A renormalized lower bound for the transverse-field Ising chain

Each site n ∈ ℤ has a spin ½, with Pauli matrices Xₙ, Yₙ, Zₙ, and

H = Σₙ [−XₙXₙ₊₁ − 2 Zₙ].

Bound the ground-state energy per site, e, by consistent marginals that a matrix-product tensor compresses.

Bounds are rounded outwards (lower ones down, upper ones up). Gaps come from the printed numbers.

Take the matrix-product state with A(↑) = [[3, 0], [0, 1]] and A(↓) = [[0, 1], [1, 0]]. On the entries 11, 12, 22 of a symmetric M, its transfer map M → ΣAMAᵀ is [[9, 0, 1], [0, 4, 0], [1, 0, 1]], with leading eigenvalue 5 + √17 ≈ 9.12. Contracting with the fixed point [[0.890, 0], [0, 0.110]] (shown rounded) on both sides gives ⟨XₙXₙ₊₁⟩ = 0.2309 and ⟨Zₙ⟩ = 0.9468, so e ≤ −2.1245. Bond dimension χ = 8 gives e ≤ −2.127088. The best product state found has −2.000000, which puts the correlation energy at about 0.127088. Gaps to −2.127088, in brackets below, are fractions of that.

Minimizing the energy over density matrices of a window whose left and right marginals agree gives e ≥ −2.237 on 2 sites (86%), −2.155 on 3 (22%), −2.1358 on 4 (6.9%), −2.1302 on 5 (2.4%), −2.1283 on 6 (0.95%), −2.12754 on 7 (0.36%) and −2.12728 on 8 (0.15%), the last in 8 s.

Beyond six sites, keep only ω = (1⊗W⊗1)ρ(1⊗W⊗1)ᵀ, of side 4χ², where W sends the inner spins to the product of their matrices: ↑↑ → [[9, 0], [0, 1]], ↑↓ → [[0, 3], [1, 0]], ↓↑ → [[0, 1], [3, 0]], ↓↓ → [[1, 0], [0, 1]], and so on. If R and L multiply in one more spin's matrix on the right and on the left, the next length's ω′ ⪰ 0 has tr_right ω′ = (1⊗R)ω(1⊗R)ᵀ and tr_left ω′ = (L⊗1)ω(L⊗1)ᵀ. The state is also averaged over the rotation by π about z, which the six-site ρ must respect. The true state meets all these conditions whatever the tensor, so each entry below is a lower bound on e. A column ends when it stalls, closes the gap or grows costly.

sites | side of ρ | the tensor above | a χ = 3 tensor with energy −2.127087 | a χ = 4 tensor with energy −2.127088
8 | 256 | −2.12728 (0.15%), 0.09 s | −2.12728 (0.15%), 0.3 s | −2.12728 (0.15%), 2 s
12 | 4096 | −2.127105 (0.013%), 0.2 s | −2.127096 (0.0063%), 0.8 s | −2.127095 (0.0055%), 8 s
16 | 65536 | −2.127101 (0.010%), 0.3 s | −2.127090 (0.0016%), 2 s | −2.127090 (0.0016%), 14 s
24 | 2²⁴ | −2.127101 (0.010%), 0.4 s | not run | not run

Compression leaves a gap of 0.000002 at best in this table, 96 times smaller than the 0.000192 of eight full sites. A random χ = 2 tensor gives −2.127110 (0.017%) on 12 sites. Altogether −2.127090 ≤ e ≤ −2.127088. The lower bound comes from the table's entry for 16 sites and χ = 4, and the upper from the state with χ = 8, by separate certificates that are not printed.

uncertified mean | optimum on 16 sites, χ = 4 | a trial state of large χ
XₙXₙ₊₁ | 0.2587 | 0.2587
Zₙ | 0.9342 | 0.9342